Ternary alloy on the centred rectangular lattice: how to share the energy among clusters

The infinite centred rectangular lattice consists of the integer points (x, y) with x + y even, with metric R² = x² + 2y². Each site holds an atom X, Y or Z. An X or Y has the energy −μ, and a pair of them has V, labelled by its symmetry class and species. Z has no energy.

class | R² | example | pairs per site
1 | 3 | (0,0) to (1,1) | 2
3 | 8 | (0,0) to (0,2) | 1

Bound the ground-state energy per site, E₀, for (V₁_XX, V₁_YY, V₁_XY, V₃_XX, V₃_YY, V₃_XY, μ_X, μ_Y) = (3, 2, 2, 2, 2, −1, 3, 8), (20, 3, 13, 8, −5, −13, 21, 16) and (3, 3, 1, −1, 1, 1, 1, 2).

With θ and P the fractions of sites and of ordered pairs that hold those species, the energy per site is E = 2V₁_XX P₁_XX + 2V₁_YY P₁_YY + 4V₁_XY P₁_XY + V₃_XX P₃_XX + V₃_YY P₃_YY + 2V₃_XY P₃_XY − μ_X θ_X − μ_Y θ_Y. If a cluster's energy ε averages to E over its symmetry images, then E₀ ≥ min ε. Equal shares divide each coefficient by the number of such terms in the cluster. Optimized shares, from a linear program, move weight between terms that are congruent under the lattice's symmetries. Consistent marginals also allow differences of congruent products that are not in H, which average to zero too. Every bound is checked exactly on all states. The clusters need not be nested, and a site's letter also stands for its value.

sites | cluster | terms in θ_X, θ_Y, P₁_XX, P₁_YY, P₁_XY, P₃_XX, P₃_YY, P₃_XY | states up to symmetry
4 | a (1,−1), b (0,0), c (2,0), d (1,1) | 4, 4, 4, 4, 8, 1, 1, 2 | 36
5 | a (0,0), b (2,0), c (1,1), d (0,2), e (2,2) | 5, 5, 4, 4, 8, 2, 2, 4 | 81
6 | a (−1,−1), b (5,−1), c (0,0), d (4,0), e (−1,1), f (5,1) | 6, 6, 4, 4, 8, 2, 2, 4 | 216
7 | a (1,−1), b (0,0), c (2,0), d (1,1), e (0,2), f (2,2), g (1,3) | 7, 7, 8, 8, 16, 4, 4, 8 | 648

The 4-site cluster can be checked by hand. The table below lists its states up to symmetry, with their sums of the terms in θ_X, θ_Y, P₁_XX, P₁_YY, P₁_XY, P₃_XX, P₃_YY, P₃_XY, and their energies.
For (3, 2, 2, 2, 2, −1, 3, 8), equal shares for (θ_X, θ_Y, P₁_XX, P₁_YY, P₁_XY, P₃_XX, P₃_YY, P₃_XY) are (−3/4, −2, 3/2, 1, 1, 2, 2, −1), which gives ε₁ ≥ −4. Adding (19/20)(aˣ + dˣ) − (19/20)(bˣ + cˣ) − (3/5)(aʸ + dʸ) + (3/5)(bʸ + cʸ) + (3/10)(aʸbˣ + aʸcˣ + bˣdʸ + cˣdʸ) − (3/10)(aˣbʸ + aˣcʸ + bʸdˣ + cʸdˣ) (aˣ is 1 if a holds X, and otherwise 0), which averages to 0, gives ε₁′ ≥ −17/5.
For (20, 3, 13, 8, −5, −13, 21, 16), equal shares are (−21/4, −4, 10, 3/2, 13/2, 8, −5, −13), which gives ε₂ ≥ −89/4. Adding (21/8)(aˣ + dˣ) − (21/8)(bˣ + cˣ) + (31/8)(aʸ + dʸ) − (31/8)(bʸ + cʸ), which averages to 0, gives ε₂′ ≥ −63/4.
For (3, 3, 1, −1, 1, 1, 1, 2), equal shares are (−1/4, −1/2, 3/2, 3/2, 1/2, −1, 1, 1), which gives ε₃ ≥ −3/2. Adding (1/4)(aˣ + dˣ) − (1/4)(bˣ + cˣ), which averages to 0, gives ε₃′ ≥ −1.

abcd | sums of its terms | 4ε₁ | 10ε₁′ | 4ε₂ | 8ε₂′ | 4ε₃ | 2ε₃′
ZZZZ | 0, 0, 0, 0, 0, 0, 0, 0 | 0 | 0 | 0 | 0 | 0 | 0
ZZZX | 1, 0, 0, 0, 0, 0, 0, 0 | −3 | 2 | −21 | −21 | −1 | 0
ZZZY | 0, 1, 0, 0, 0, 0, 0, 0 | −8 | −26 | −16 | −1 | −2 | −1
ZZXZ | 1, 0, 0, 0, 0, 0, 0, 0 | −3 | −17 | −21 | −63 | −1 | −1
ZZXX | 2, 0, 1, 0, 0, 0, 0, 0 | 0 | 0 | −2 | −4 | 4 | 2
ZZXY | 1, 1, 0, 0, 1, 0, 0, 0 | −7 | −30 | −11 | −12 | −1 | −1
ZZYZ | 0, 1, 0, 0, 0, 0, 0, 0 | −8 | −14 | −16 | −63 | −2 | −1
ZZYX | 1, 1, 0, 0, 1, 0, 0, 0 | −7 | −5 | −11 | −32 | −1 | 0
ZZYY | 0, 2, 0, 1, 0, 0, 0, 0 | −12 | −30 | −26 | −52 | 2 | 1
ZXXZ | 2, 0, 0, 0, 0, 0, 0, 0 | −6 | −34 | −42 | −126 | −2 | −2
ZXXX | 3, 0, 2, 0, 0, 0, 0, 0 | 3 | −2 | 17 | 13 | 9 | 4
ZXXY | 2, 1, 0, 0, 2, 0, 0, 0 | −6 | −34 | −6 | −23 | 0 | −1
ZXYZ | 1, 1, 0, 0, 0, 0, 0, 0 | −11 | −31 | −37 | −126 | −3 | −2
ZXYX | 2, 1, 1, 0, 1, 0, 0, 0 | −4 | −7 | 8 | −15 | 4 | 2
ZXYY | 1, 2, 0, 1, 1, 0, 0, 0 | −11 | −34 | −21 | −63 | 3 | 1
ZYYZ | 0, 2, 0, 0, 0, 0, 0, 0 | −16 | −28 | −32 | −126 | −4 | −2
ZYYX | 1, 2, 0, 0, 2, 0, 0, 0 | −11 | −12 | −1 | −43 | −1 | 0
ZYYY | 0, 3, 0, 2, 0, 0, 0, 0 | −16 | −34 | −36 | −103 | 6 | 3
XZZX | 2, 0, 0, 0, 0, 1, 0, 0 | 2 | 24 | −10 | 22 | −6 | −2
XZZY | 1, 1, 0, 0, 0, 0, 0, 1 | −15 | −34 | −89 | −126 | 1 | 1
XZXX | 3, 0, 2, 0, 0, 1, 0, 0 | 11 | 37 | 49 | 119 | 5 | 3
XZXY | 2, 1, 1, 0, 1, 0, 0, 1 | −8 | −23 | −44 | −57 | 8 | 4
XZYX | 2, 1, 0, 0, 2, 1, 0, 0 | 2 | 24 | 26 | 63 | −4 | −1
XZYY | 1, 2, 0, 1, 1, 0, 0, 1 | −15 | −31 | −73 | −125 | 7 | 4
XXXX | 4, 0, 4, 0, 0, 1, 0, 0 | 20 | 50 | 108 | 216 | 16 | 8
XXXY | 3, 1, 2, 0, 2, 0, 0, 1 | −1 | −12 | 1 | 12 | 15 | 7
XXYX | 3, 1, 2, 0, 2, 1, 0, 0 | 11 | 37 | 85 | 160 | 7 | 4
XXYY | 2, 2, 1, 1, 2, 0, 0, 1 | −8 | −20 | −28 | −56 | 14 | 7
XYYX | 2, 2, 0, 0, 4, 1, 0, 0 | 2 | 24 | 62 | 104 | −2 | 0
XYYY | 1, 3, 0, 2, 2, 0, 0, 1 | −15 | −28 | −57 | −124 | 13 | 7
YZZY | 0, 2, 0, 0, 0, 0, 1, 0 | −8 | −32 | −52 | −42 | 0 | 0
YZXY | 1, 2, 0, 0, 2, 0, 1, 0 | −3 | −23 | −21 | −1 | 3 | 1
YZYY | 0, 3, 0, 2, 0, 0, 1, 0 | −8 | −26 | −56 | −81 | 10 | 5
YXXY | 2, 2, 0, 0, 4, 0, 1, 0 | 2 | −14 | 10 | 40 | 6 | 2
YXYY | 1, 3, 0, 2, 2, 0, 1, 0 | −3 | −17 | −25 | −40 | 13 | 6
YYYY | 0, 4, 0, 4, 0, 0, 1, 0 | −8 | −20 | −60 | −120 | 20 | 10

For (3, 2, 2, 2, 2, −1, 3, 8), take species X where y ≡ 0 mod 5; species Y for 2, 3; otherwise species Z (5-site cell). Its moments (θ_X, θ_Y, P₁_XX, P₁_YY, P₁_XY, P₃_XX, P₃_YY, P₃_XY) are (1/5, 2/5, 0, 1/5, 0, 0, 0, 1/5), so E₀ ≤ −17/5. The table gives a lowest state of each cluster under equal shares, and its lower bounds. Gaps, in brackets, are relative to the ordering energy (a uniformly random configuration’s energy minus this one’s), −13/9 + 17/5 = 88/45. Consistent marginals gain nothing over optimized shares on these clusters.

sites | lowest state | equal | optimized
4 | ZYYZ | −4 (31%) | −17/5
5 | XXZYY | −27/5 (102%) | −17/5
6 | XXZZYY | −14/3 (65%) | −17/5
7 | YXXZYYY | −55/14 (27%) | −17/5

So E₀ = −17/5. On 4 sites equal shares pick ZYYZ, which, averaged over the cluster's symmetries, gives ⟨bʸ⟩ = 1 but ⟨aʸ⟩ = 0, although these are congruent.

For (20, 3, 13, 8, −5, −13, 21, 16), take species Y at (0,0); species X at (0,2); otherwise species Z, with periods (2,2), (2,−2) (4-site cell). Its moments are (1/4, 1/4, 0, 0, 0, 0, 0, 1/4), so E₀ ≤ −63/4. Gaps, in brackets, are relative to the ordering energy, −4 + 63/4 = 47/4. Consistent marginals gain nothing over optimized shares on these clusters.

sites | lowest state | equal | optimized
4 | XZZY | −89/4 (55%) | −63/4
5 | XXZYY | −139/5 (103%) | −63/4
6 | XXZZYY | −76/3 (82%) | −63/4
7 | ZXXZYYY | −125/7 (18%) | −63/4

So E₀ = −63/4.

For (3, 3, 1, −1, 1, 1, 1, 2), take species X where x ≡ 0 mod 2; otherwise species Z (2-site cell). Its moments are (1/2, 0, 0, 0, 0, 1/2, 0, 0), so E₀ ≤ −1. Gaps, in brackets, are relative to the ordering energy, 1 + 1 = 2. Consistent marginals gain nothing over optimized shares on these clusters.

sites | lowest state | equal | optimized
4 | XZZX | −3/2 (25%) | −1
5 | XXZXX | −9/5 (40%) | −1
6 | XXZZXX | −5/3 (33%) | −1
7 | ZXXZXXZ | −15/14 (3.6%) | −1

So E₀ = −1. On 4 sites equal shares pick XZZX, which gives ⟨bˣ⟩ = 0 but ⟨aˣ⟩ = 1.

The linear programs for the two largest clusters took 0.09 s on 6 sites and 0.2 s on 7 sites.